Is there a gap in a qubit chain with the move 101 ↔ 110?

Each site of an infinite chain has the states |0⟩, |1⟩, and H = Σhᵢ, where hᵢ acts on 3 consecutive sites as P₁ + P₂, with orthogonal projectors on
P₁: |101⟩ + |110⟩
P₂: the span of |010⟩, |011⟩, |111⟩
Bound Δ, the infimum of the positive spectrum over all finite defects and domain walls between zero-energy states.

All bounds are rounded outwards (lower ones down, upper ones up). The percentage width comes from the printed bounds, as does the percentage after “at least”, which is rounded down.

The moves conserve the count N(1). Up to period 3, the repeating pattern on which no term acts is 0.

Upper bounds. H maps a finite defect in such patterns only to other shapes and positions of it, and any positive level among these is at least Δ. A search of hundreds of defects for low levels gave these examples:
- …000 10011 000… and …000 100101 000… form a closed class, which stays in place. On it 2H = [[5,1], [1,7]]. Here the lowest level is (6 − √2)/2 ≤ 2.293.
- …000 11 000… and …000 101 000… form a closed class, which stays in place. On it 2H = [[3,1], [1,5]]. Here the lowest level is (4 − √2)/2 ≤ 1.293.
- …000 1 000… cannot move. On it H = 1.

On 4 sites, h₁+h₂ splits the strings on which it acts into connected classes:
0010 (and 2 more with this spectrum): 1
0101 0110: [[3,1], [1,3]]/2, eigenvalues 1, 2
0111 (and 1 more with this spectrum): 2
1010 1100: [[3,1], [1,1]]/2, characteristic polynomial 2x² − 4x + 1, eigenvalues (2 − √2)/2, (2 + √2)/2
1011 1101 1110: [[3,1,0], [1,2,1], [0,1,3]]/2, eigenvalues 1/2, 3/2, 2

On 5 sites, h₁+h₂+h₃ has these classes:
00010 (and 6 more with this spectrum): 1
00101 00110: [[3,1], [1,3]]/2, eigenvalues 1, 2
00111: 2
01010 01100: [[5,1], [1,3]]/2, characteristic polynomial 2x² − 8x + 7, eigenvalues (4 − √2)/2, (4 + √2)/2
01011 01101 01110: [[5,1,0], [1,4,1], [0,1,5]]/2, eigenvalues 3/2, 5/2, 3
01111 (and 1 more with this spectrum): 3
10100 11000: [[3,1], [1,1]]/2, characteristic polynomial 2x² − 4x + 1, eigenvalues (2 − √2)/2, (2 + √2)/2
10101 10110 11001 11010 11100: [[4,1,1,0,0], [1,4,0,1,0], [1,0,1,0,0], [0,1,0,4,1], [0,0,0,1,3]]/2, characteristic polynomial 16x⁵ − 128x⁴ + 380x³ − 512x² + 301x − 56, eigenvalues 0.333, 1.07, 1.57, 2.24, …
10111 11011 11101 11110: [[5,1,0,0], [1,4,1,0], [0,1,4,1], [0,0,1,5]]/2, characteristic polynomial (x − 2)(x − 3)(2x² − 8x + 7), eigenvalues (4 − √2)/2, 2, (4 + √2)/2, 3

A short certificate, checked exactly, is M = 0.43{h₁,h₂} + 0.57{h₂,h₃} + {h₁,h₃} + ΣᵢΣ_P aᵢ(P) Pᵢ ≥ 0, where h = ΣP:
projector | a₁, a₂, a₃ | 1 − Σa
P₁ | 1.4, −0.8, −0.47 | 0.87
P₂ | 0.01, 0.1, 0.02 | 0.87
The anticommutators have total weight 1 at each distance up to 2, as in H², and farther terms commute and have products ≥ 0. So the translates of M add up to at most H² − 0.87H, and Δ ≥ 0.87.

Lower bounds. Let εₘ be the least nonzero level of m consecutive terms with open ends. Terms more than 2 apart commute, so their products are ≥ 0, and ‖h‖ ≤ 1. Squaring the block and adding its translates, as Knabe did, then gives Δ ≥ (mεₘ − 2²)/(m − 2), which no length below makes positive. More flexibly, a semidefinite program makes Σᵢⱼhᵢhⱼ/(m − |i − j|) − γΣhᵢ/m + Y⊗1 − 1⊗Y ≥ 0 on the block, where Y acts on the excited states of m − 1 terms, within each class of strings that they connect. Over all translates Y cancels and only distant products are missing, so H² ≥ γH and Δ ≥ γ.
m | largest matrix | εₘ ≥ | in the class of | unknowns in Y | γ | seconds
3 | 5 | 0.2928 | 10100 | 17 | 0.999999 | 0.04
4 | 9 | 0.2928 | 101000 | – | not run | 0.01
5 | 14 | 0.2928 | 1010000 | – | not run | 0.02
6 | 28 | 0.2928 | 10100000 | – | not run | 0.03
7 | 48 | 0.2928 | 101000000 | – | not run | 0.06
8 | 90 | 0.2928 | 1010000000 | – | not run | 0.1
9 | 165 | 0.2928 | 10100000000 | – | not run | 0.2

What mattered at m = 3. Each version of that inequality is limited by a worst block state (uncertified), whose products at distance 0, 1, … add up to about the best γ, in units of its energy. With Y = 0 it has 59, 31, 10% of its energy on successive terms, whereas Y forces equal shares.
version | % of its energy in the leading parts of h | products by distance | γ
Y = 0 | P₁: 69, P₂: 31 | 1.000, −0.587, −0.781 | none
full | P₂: 100 | 1.000, ≈0, ≈0 | 0.999999

So 0.999999 ≤ Δ ≤ 1, a width of under 0.001% of the upper bound. The level ε₉ ≤ 0.2929, with 50, 50, ≈0, ≈0, ≈0, ≈0, ≈0, ≈0, ≈0% of its energy on successive terms (averaged over its degenerate states), lies at least 70% below Δ: the ends put it inside the bulk gap.